Error bounds on the Al–N π bond order in AlN

AlN has a bond of 1.67 Å, with z pointing from Al to N. Ĥ is the Coulomb Hamiltonian of 8 electrons (12 more are frozen) in 8 orbitals: 5σ² 2π⁴ 6σ² of Hartree–Fock (RHF) in cc-pVTZ, and the 4 virtual combinations closest to the STO-3G space. Its rounded integrals define a finite-basis problem, not the continuum one. Energies are in mEh, with totals counted from E(RHF) = −296.191 Eh. The Fock levels are 5σ −975 (84% on N), 2π −395 (88% on N), 6σ −372 (79% on Al), 7σ 59 (63% on N), 3π 288 (88% on Al) and 8σ 652 (68% on Al). Percentages are uncertified weights of orbitals on atoms and, below, of vectors in excitations i → a of the RHF determinant (only the largest are listed).

ψ is the lowest of 492 ¹A₁ states (in C₂v), and A is the Al–N π bond order, ½(u†v + v†u) summed over spin, for their atomic p_x orbitals u and v. Operators are projected on these states. Atomic orbitals are the valence STO-3G functions, projected on the active orbitals and Löwdin-orthogonalized. Enclose ⟨A⟩ in ψ from the means E, a and standard deviations σ, Δ of Ĥ, A in trial states φ: the normalized Møller–Plesset wavefunctions through a given order. A sharp floor under the second level may be used. Bounds are rounded outwards. Widths are taken from the printed bounds; other table entries, intermediate steps and diagnostics use unrounded values.

As an exception, ratios quoted in the text come from the printed numbers. Bounds on sin θ are rounded up, and the worst-case cos θ down.

The one-electron matrix of A has the rounded eigenvalues −0.5, 0 (×6), 0.5. Filling the unrounded ones from either end with 4 pairs gives A₋ = −1 ≤ A ≤ A₊ = 1. The determinant's Δ² = 2×0.378² (2π → 3π) ≈ 0.53², and its σ² = 299² is 23% 2π 6σ → 7σ 3π, 15% 2π² → 3π² and 12% 6σ² → 7σ². The second ¹A₁ level (92% 2π² → 7σ²), rounded down, is β = 36. A verified Cholesky factorization of Ĥ − β plus a rank-one term proves that only ψ lies below it (this step needs the whole matrix, and is not timed below).

Write ψ = φ cos θ + χ sin θ, with χ ⊥ φ. Any admixture of levels above β adds to the spread of φ's energy, so (Temple, Eckart) tan θ ≤ σ/(β − E), which for order 2 is 108.8/(36 + 88.7): at worst, sin θ = 0.658 and cos θ = 0.7530. If B ⪰ 0 has mean b in φ, Cauchy–Schwarz gives ⟨B⟩ ≥ ⟨ψ|B|φ⟩²/b ≥ (b cos θ − Δ sin θ)²/b for a positive bracket (Weinhold). Here a = 0.685 and Δ = 0.5033. For B = A + 1 the bracket is 1.685×0.7530 − 0.5033×0.658 = 0.938, so ⟨A⟩ ≥ −1 + 0.938²/1.685 ≈ −0.48. For B = 1 − A the bracket is 0.315×0.7530 − 0.5033×0.658 = −0.094, which adds nothing to A₊.

The same steps for each trial state, with the milliseconds taken to find it, give:
φ | dimension | ms | E | σ | a | Δ | sin θ ≤ | lower | upper
RHF | 1 | <0.1 | 0.0 | 299 | 0.655 | 0.534 | 0.993 | A₋ | A₊
order 1 | 51 | 0.2 | −70.8 | 159 | 0.642 | 0.525 | 0.831 | −0.86 | A₊
order 2 | 333 | 0.2 | −88.7 | 109 | 0.685 | 0.503 | 0.658 | −0.48 | A₊
order 3 | 485 | 0.3 | −95.5 | 94.9 | 0.695 | 0.494 | 0.586 | −0.31 | A₊
order 4 | 492 | 0.4 | −98.8 | 88.3 | 0.716 | 0.483 | 0.548 | −0.21 | A₊
order 6 | 492 | 0.5 | −101.3 | 83.7 | 0.731 | 0.473 | 0.521 | −0.13 | A₊
order 8 | 492 | 0.6 | −101.8 | 82.7 | 0.737 | 0.469 | 0.515 | −0.11 | A₊

The width at order 8 is 14 times 0.0815, the distance from RHF's 0.6549 to the uncertified true 0.7364.

Diagonalization (uncertified) gives E₀ = −103.01 and ⟨A⟩ = 0.7364, and locates the slack. For some of the trial states, the table compares the bound on sin θ that an exact E₀ would allow with the true value, and then shows what the error χ is made of and how much it changes ⟨A⟩:
φ | E − E₀ | Eckart's √((E − E₀)/(β − E₀)) | true sin θ | χ | unsigned cosine of χ and (A − a)φ | linear term, sin 2θ ⟨χ, Aφ⟩ | ⟨A⟩ − a
order 2 | 14 | 0.33 | 0.23 | 52% singles | 0.25 | 0.056 | 0.051
order 3 | 7.5 | 0.24 | 0.16 | 52% singles | 0.29 | 0.046 | 0.042
order 4 | 4.2 | 0.18 | 0.11 | 42% singles | 0.21 | 0.022 | 0.020
order 6 | 1.7 | 0.12 | 0.047 | 47% doubles | 0.13 | 0.0060 | 0.0056
order 8 | 1.2 | 0.093 | 0.021 | 41% doubles | 0.021 | −0.00042 | −0.00052

At order 3, the bound on sin θ is 3.7 times the truth: it allows for an error only 139 above E₀, while the root-mean-square excitation is 585.

With order 8's sin θ ≤ 0.515, other observables are bounded too:
observable | range | RHF | a | Δ | lower | upper
electric field gradient at Al, Σq(3z² − r²)/r⁵ over all other charges q, about that nucleus (in a.u.) | [−9.8, 9] | 0.1 | 0.3 | 2.22 | −4.2 | 4.5
dipole moment μ_z, Σqz over all charges q, about the centre of nuclear charge (in D) | [−23.6, 42.3] | −3.3 | −4.1 | 6.16 | −14.2 | 13.5

Varying Al–N, with new orbitals, order 8 gives:
Al–N | β − E | σ | sin θ ≤ | range | a | Δ | lower | upper
1.50 Å | 202 | 49.6 | 0.239 | [−1, 1] | 0.77 | 0.441 | 0.47 | 0.94
1.67 Å | 138 | 82.7 | 0.515 | [−1, 1] | 0.74 | 0.469 | −0.11 | A₊
2.00 Å | 57 | 182 | 0.954 | [−1, 1] | 0.63 | 0.535 | A₋ | A₊
2.30 Å | 24 | 357 | 0.998 | [−1, 1] | 0.54 | 0.580 | A₋ | A₊
2.70 Å | −74 | 857 | no bound | – | – | – | – | –